Band minimum with Raman-type spin–orbit coupling, in a rectangular lattice with plane group pm

A spin-½ particle in the infinite plane has H = p² + 0.3 p₁σy + 0.05 σz + V, where p₁ and p₂ are the components of −i∇ along ∇x and across it (on the side of ∇y), and

V = −0.3 C₁ + 0.4 C₂ − 0.3 C₃
C₁ = cos y
C₂ = sin y
C₃ = cos x sin y

The coordinates are the phases bᵢ·r of the cell's reciprocal basis, so ∇² = ∂x² + 0.75∂y², with energies in units of ħ²b₁²/2m. Reciprocal vectors G = (h, j) have integer entries, and |G|² = h² + 0.75j². Bound its least energy E₁ over all Bloch vectors. Γ is the point k = 0.

Bounds are rounded outwards (lower ones down, upper ones up), and squared distances are rounded up. Percentages come from the printed numbers.

Term by term V ≥ −(0.3×1 + 0.4×1 + 0.3×1) = −1, and subdividing the cell proves V ≥ v = −0.762. First bound E₀, the least energy of p² + V, whose eigenfunction is positive and so fully symmetric.

function | t = p² | mean square
f₁ = 1 | 0 | 1
f₂ = cos y | 0.75 | 1/2
f₃ = sin y | 0.75 | 1/2
f₄ = cos x | 1 | 1/2
f₅ = cos x sin y | 1.75 | 1/4
f₆ = cos 2y | 3 | 1/2
f₇ = sin 2y | 3 | 1/2
f₈ = cos x cos 2y | 4 | 1/4

C₁f₁ = f₂
C₂f₁ = f₃
C₃f₁ = f₅
Vf₁ = −0.3 f₂ + 0.4 f₃ − 0.3 f₅
C₁f₃ = (1/2) f₇
C₂f₃ = (1/2) f₁ − (1/2) f₆
C₃f₃ = (1/2) f₄ − (1/2) f₈
Vf₃ = 0.2 f₁ − 0.15 f₄ − 0.2 f₆ − 0.15 f₇ + 0.15 f₈

Orthogonal to f₁ and f₃, p² + V ≥ t + v ≥ 0.75 − 0.762 = −0.012. So E = −0.274 is a lower bound if the Schur complement of p² + V − E on f₁ and f₃ is nonnegative. Each other function lowers that by at most the product of its couplings over t + v − E, which leaves [[a, b], [b, c]], with
a = 0.274 − 0.045/0.262 − 0.0225/1.262 ≥ 0.0844
c = 0.512 − 0.01125/0.512 − 0.03125/2.512 − 0.005625/3.512 ≥ 0.4759
b = 0.2
As a > 0 and ac ≥ b², E₀ ≥ −0.274. From above, f₁ + u f₃ has energy (0.4 u + 0.375 u²)/(1 + 0.5 u²), and u = −0.47 gives E₀ ≤ −0.094. More functions give −0.15842 ≤ E₀ ≤ −0.15841.

Without V the least energy is min [p² − √(0.09 p² + 0.0025)] = −0.05, so E₁ ≥ −0.8120. Multiplying the minimizing spinor plane wave by that eigenfunction gives E₁ ≤ E₀ − 0.05 ≤ −0.2084. Completing squares, H = (p₁ + 0.15σy)² + p₂² − 0.0225 + 0.05σz + V. A gauge field, even a matrix one, can't bring the kinetic energy below that of the spinor's modulus, so this diamagnetic inequality gives E₁ ≥ E₀ − 0.0225 − 0.05 ≥ −0.2310. Or give a share s of p² to the spin terms and the rest to V, and add the two parts' least energies. These rows include the best of s = 0.1, 0.2, …, 0.9:

s | spin part ≥ | lattice part ≥ | E₁ ≥
0.1 | −0.2278 | −0.1721 | −0.3999
0.3 | −0.0834 | −0.2070 | −0.2904
0.5 | −0.0589 | −0.2575 | −0.3164

V's symmetries, with the spin turned to match and time reversed for each reflection, leave 1/2 of the zone, a quadrilateral with corners X = (1/2, 0), X′ = (−1/2, 0), S = (1/2, 1/2) and S′ = (−1/2, 1/2). Keep 82 spinor waves, and use H ≥ p² − 0.3 |p| − 0.812 on the rest, with |p| ≥ |G| − max |k|, in a Schur complement at energy 0.5, to get a lower matrix. Cut the domain into cells, and let μ be the lower matrix's least eigenvalue at k, which is at most the lowest band there. For any point c, μ − |k − c|² is concave in k, so its least value at the corners bounds the whole cell. With rounded entries, eight triangles give E₁ ≥ −0.2277:

corners | μ there | c | squared distance to c | least difference
(0, 0), X′, (−1/4, 1/8) | −0.2093, −0.0908, −0.1818 | (−0.13, 0) | 0.0169, 0.1369, 0.0262 | −0.2277
(0, 0), (−1/4, 1/8), (0, 1/4) | −0.2093, −0.1818, −0.1895 | (−0.07, 0.07) | 0.0086, 0.0347, 0.0292 | −0.2187
(0, 1/4), X′, S′ | −0.1895, −0.0908, −0.0534 | (−0.18, 0.2) | 0.0343, 0.1324, 0.1699 | −0.2238
(0, 1/4), (0, 1/2), S′ | −0.1895, −0.1659, −0.0534 | (−0.14, 0.32) | 0.0233, 0.0439, 0.1539 | −0.2128
(0, 1/4), S, (0, 1/2) | −0.1895, −0.0534, −0.1659 | (0.14, 0.32) | 0.0233, 0.1539, 0.0439 | −0.2128
(1/4, 1/8), (0, 0), (0, 1/4) | −0.1818, −0.2093, −0.1895 | (0.07, 0.07) | 0.0347, 0.0086, 0.0292 | −0.2187
X, (0, 0), (1/4, 1/8) | −0.0908, −0.2093, −0.1818 | (0.13, 0) | 0.1369, 0.0169, 0.0262 | −0.2277
X, S, (0, 1/4) | −0.0908, −0.0534, −0.1895 | (0.18, 0.2) | 0.1324, 0.1699, 0.0343 | −0.2238

Ritz's value at Γ gives E₁ ≤ −0.209228. The slack is the distance to the best upper bound, as a share of E₀ − E₁ ≈ 0.0508. Now bisect the worst cell repeatedly, each half keeping its parent's bound if that is better. Here the corner values and distances aren't rounded.

method | E₁ ≥ | slack | time
diamagnetic | −0.2310 | 43% | –
sharing, s = 0.3 | −0.2904 | 160% | –
two triangles | −0.3709 | 318% | 13 ms
eight triangles | −0.2266 | 34% | 72 ms
30 triangles | −0.2104 | 2.3% | 0.3 s
120 triangles | −0.209229 | 0.0020% | 1.2 s

So −0.209229 ≤ E₁ ≤ −0.209228. The spin terms gain between 1.01 and 1.02 times what they do without V. At other couplings:

spin–orbit terms times | E₀ − E₁ | without V | a near-best k
0.5 | [0.0501, 0.0502] | 0.0500 | (0, 0)
1 | [0.0508, 0.0509] | 0.0500 | (0, 0)
1.5 | [0.0636, 0.0637] | 0.0630 | (0.20, 0)